Ground-state energy of a 1:2 mixture of point ions with Z = 1 and 3 in 2 dimensions

Classical point ions of the species P and Q, with charges Z = 1 and 3, fill a plane in the proportions 1:2. The pair energy is Z_i Z_j/r. A rigid background of charge density −1 neutralizes them, so a formula unit takes the area 7. Bound E₀, the infimum of the energy per formula unit PQ₂ over all periodic arrangements, with any cell.

Bounds are rounded outwards (lower ones down, upper ones up). Gaps and other differences come from the printed bounds.

Write 1/r = ∫ exp(−τr²) dτ/√(πτ). Each Gaussian is nonnegative and so is its transform, so it contributes at least the larger of 0 and ½[7π/τ − 19], from the mean density and ΣZ² = 19, before the background removes the first term. They cross at τ = (7/19)π. Integrating gives Onsager's smearing bound, E₀ ≥ −2 × 19 × √(7/19) ≥ −23.066.

Neutral crystals can coexist as thick slabs, and their energies add. The table gives Ewald energies per particle. It has the pure crystals and the best compounds tried (overall or for this composition), whose free parameters are tuned within a range.
formula | structure type | if unmixed | change | value, at most
P | triangular | – | – | −1.960515
Q | triangular | – | – | −10.187138
PQ | checkerboard | −6.073827 | −0.013 | −6.086988
PQ | alternating rows (b/a = 1.3) | −6.073827 | −0.00028 | −6.074107
PQ₂ | double rows (b/a = 3.83) | −7.444930 | −0.0080 | −7.452925
PQ₂ | snub square | −7.444930 | 0.00052 | −7.444409
PQ₂ | centred honeycomb | −7.444930 | 0.040 | −7.405301
P₂Q | double rows (b/a = 2.7) | −4.702723 | −0.019 | −4.721784
P₂Q | centred honeycomb | −4.702723 | −0.0097 | −4.712446
P₄Q | squares in squares | −3.605840 | −0.015 | −3.620884
The lowest combination with the right composition is (3/2) Q + (1/2) P₂Q, with E ≤ −22.3633. Here P₂Q is c2mm with a = 1.923 and b/a = 2.703, P at (0, 0.295), Q at (0, 0).

More generally, replace each pair energy by a smooth h_ij(r) that is no larger. If the matrix of Fourier transforms ĥ_ij(k) is positive semidefinite, the sum of h over all pairs and self-pairs is a sum of squares over k, so keeping k = 0 alone gives E₀ ≥ [Σ n_i n_j ∫(h_ij − v_ij)/7 − Σ n_i h_ii(0)]/2, where n = 1, 2 and v_ij is the true pair energy. A semidefinite program takes h_ij as a Gaussian-smoothed pair energy plus a polynomial in r² times a Gaussian, and interval arithmetic verifies it. Its dual is the relaxed optimum, a set of neighbour shells (uncertified, and counted only above 0.02 neighbours) that no crystal need have. The table has the nearest shell of each kind of pair. Gaps are relative to the size of the upper bound.
method | P around P | Q around P | Q around Q | lower bound | gap | seconds (per Gaussian width)
Gaussians | – | – | – | −23.066 | 3.1% | –
degree 3 | – | 4.89 at 1.50 | 4.95 at 1.90 | −22.4105 | 0.21% | 0.5
degree 7 | 2.63 at 2.50 | 4.63 at 1.48 | 4.47 at 1.86 | −22.3860 | 0.10% | 0.9
degree 15 | 0.080 at 2.44 | 4.61 at 1.48 | 4.41 at 1.86 | −22.3840 | 0.093% | 2.2
degree 25 | 5.95 at 2.84 | 4.61 at 1.48 | 4.41 at 1.86 | −22.3840 | 0.093% | 3.1
So −22.3840 ≤ E₀ ≤ −22.3633. For comparison, Q has 6 Q around Q at 1.86; P₂Q has 2 P around P at 1.07, 2 Q around P at 1.44 and 2 Q around Q at 1.92.

Do the species mix? For one species with Z = 1 at density 1, the same method proves an energy ε of at least −1.9605158 per particle. By scaling, a fully separated state, whatever its crystals, has E ≥ Σ n Z^(3/2) ε ≥ −22.3348, and the pure crystals above give E ≤ −22.3347. The combination above is lower, so mixing saves between 0.0285 and 0.0493 per formula unit.